Slowest relaxation of exchange of quanta between equally spaced levels

N particles react by
A + C ⇌ 2B, k = 1 forward, 2 back
A + D ⇌ B + C, k = 1 forward, 4 back
B + D ⇌ 2C, k = 1 forward, 2 back
at rates k·nn′/N, or k·n(n − 1)/N for like reactants. Bound the master equation's least nonzero decay rate Δ, over all compositions, as N → ∞.

All bounds are rounded outwards (lower ones down, upper ones up). The percentage width comes from the printed bounds.

Write dp/dt = −Hp/N. Detailed balance holds at A:B:C:D = 2:1:1:2, so H is similar to a sum of positive terms hᵢⱼ, one for each pair of particles. It conserves n(B) + 2n(C) + 3n(D). Two particles: H = [[1,−4], [−1,4]] on AC,BB; H = [[1,−4], [−1,4]] on AD,BC; H = [[1,−4], [−1,4]] on BD,CC; and H = 0 on any other pair. So a pair term has norm 5.

Upper bounds. The fractions obey a′ = −ac − ad + 2b² + 4bc, b′ = 2ac + ad − 4b² − 4bc − bd + 2c², c′ = −ac + ad + 2b² − 4bc + 2bd − 4c², d′ = −ad + 4bc − bd + 2c². Near an equilibrium, linear observables are eigenfunctions up to an error of order 1/√N, so each nonzero eigenvalue x of the linearized dynamics is at least Δ. Among the species present, its matrix is minus the Jacobian. For absent species it is instead minus the rate matrix of one such particle in that background, which counts as lost when a reaction leaves two of them. A search for equilibria with low x gave these examples. By composition A:B:C:D,
1:0:0:0 has [[0,0,0,0], [0,0,0,0], [0,0,1,0], [0,0,0,1]], x²(x − 1)² = 0, so Δ ≤ 1.
0:0:0:1 has [[1,0,0,0], [0,1,0,0], [0,0,0,0], [0,0,0,0]], x²(x − 1)² = 0, so Δ ≤ 1.
216:18:3:1 has [[4,−84,144,216], [−7,157,−372,−198], [2,−62,312,−252], [1,−11,−84,234]]/238, x²(28322x² − 84133x + 57020) = 0, so Δ ≤ 1.047.
2:1:1:2 has [[3,−8,−2,2], [−4,14,−4,−1], [−1,−4,14,−4], [2,−2,−8,3]]/6, x²(2x − 5)(6x − 19) = 0, so Δ ≤ 5/2.
1:1:2:8 has [[10,−12,−3,1], [−12,24,−6,0], [−6,−12,21,−3], [8,0,−12,2]]/12, x²(24x² − 114x + 131) = 0, so Δ ≤ (57 − √105)/24 ≤ 1.949.

Lower bounds. H² sums products of pair terms that coincide (≥ 0), share one particle (T) or are disjoint (R ≥ 0). If T + tR ≥ κH for n particles and some fixed t, averaging over the n-subsets of N particles gives T + tR(n − 3)/(N − 3) ≥ κH(N − 2)/(n − 2). For large N the left side is at most H², so Δ ≥ κ/(n − 2). For n = 3, κ is the least generalized eigenvalue away from the zero mode. On the classes of connected states on which H acts, leaving out repeated spectra:
AAC,ABB: H = [[2,−4], [−2,4]], T = [[2,−4], [−2,4]], κ = 1
AAD,ABC,BBB: H = [[2,−4,0], [−2,5,−12], [0,−1,12]], T = [[2,−8,48], [−4,20,−144], [2,−12,96]], κ² − 9κ + 4 = 0, κ = (9 − √65)/2
ABD,ACC,BBC: H = [[2,−4,−8], [−1,6,−4], [−1,−2,12]], T = [[6,4,−56], [1,18,−44], [−7,−22,100]], κ² − 10κ + 13 = 0, κ = 5 − 2√3
So Δ ≥ 0.468.
For n = 4, t = 1, κ is the least generalized eigenvalue away from the zero mode. On the classes of connected states on which H acts, leaving out repeated spectra:
AAAC,AABB: H = [[3,−4], [−3,4]], T + R = [[6,−8], [−6,8]], κ = 2
AAAD,AABC,ABBB: H = [[3,−4,0], [−3,6,−12], [0,−2,12]], T + R = [[6,−16,48], [−12,42,−156], [6,−26,108]], (κ − 1)(κ − 10) = 0, κ = 1
AABD,AACC,ABBC,BBBB: H = [[3,−4,−8,0], [−1,8,−4,0], [−2,−4,13,−24], [0,0,−1,24]], T + R = [[14,8,−72,192], [2,44,−56,96], [−18,−56,160,−768], [2,4,−32,480]], κ³ − 33κ² + 278κ − 560 = 0, κ = 2.963
AACD,ABBD,ABCC,BBBC: H = [[4,−4,−8,0], [−2,7,−4,−12], [−2,−2,14,−12], [0,−1,−2,24]], T + R = [[20,−8,−88,144], [−4,42,−24,−264], [−22,−12,174,−372], [6,−22,−62,492]], κ³ − 34κ² + 299κ − 626 = 0, κ = 3.066
AADD,ABCD,ACCC,BBBD,BBCC: H = [[4,−4,0,0,0], [−4,7,−12,−12,−16], [0,−1,15,0,−4], [0,−1,0,15,−4], [0,−1,−3,−3,24]], T + R = [[12,−24,48,48,64], [−24,70,−156,−156,−320], [4,−13,174,24,−120], [4,−13,24,174,−120], [4,−20,−90,−90,496]], (κ − 10)(κ³ − 35κ² + 312κ − 436) = 0, κ = 1.709
So Δ ≥ 1/2.

Lower bounds on Δ as n grows. Knabe's version uses only the n-particle gap ε and the pair term's norm, and the other columns are κ/(n − 2):
n | largest matrix | gap ε of H ≥ | Knabe (ε − 5)/(n − 2) | t = 0 | t = 1 | t = 100 | seconds
3 | 3 | 5.468 | 0.468 | 0.468 | 0.468 | 0.468 | 0.04
4 | 5 | 6 | 1/2 | 1/2 | 1/2 | 1/2 | 0.07
5 | 6 | 6.575 | 21/40 | 0.525 | 0.525 | 0.525 | 0.1
7 | 10 | 7.821 | 0.5642 | 0.5642 | 0.5642 | 0.5642 | 0.1
10 | 18 | 9.847 | 0.605 | 0.605 | 0.605 | 0.605 | 0.2
15 | 36 | 13.48 | 0.652 | 0.652 | 0.652 | 0.652 | 0.4
25 | 91 | 21.28 | 0.707 | 0.708 | 0.708 | 0.708 | 1

So 0.708 ≤ Δ ≤ 1, a width of 29% of the upper bound. A worst state (uncertified) at n = 25, t = 100 has mean composition 94:3:<1:3%, against 100:0:0:0% for the nearest tied best equilibrium above.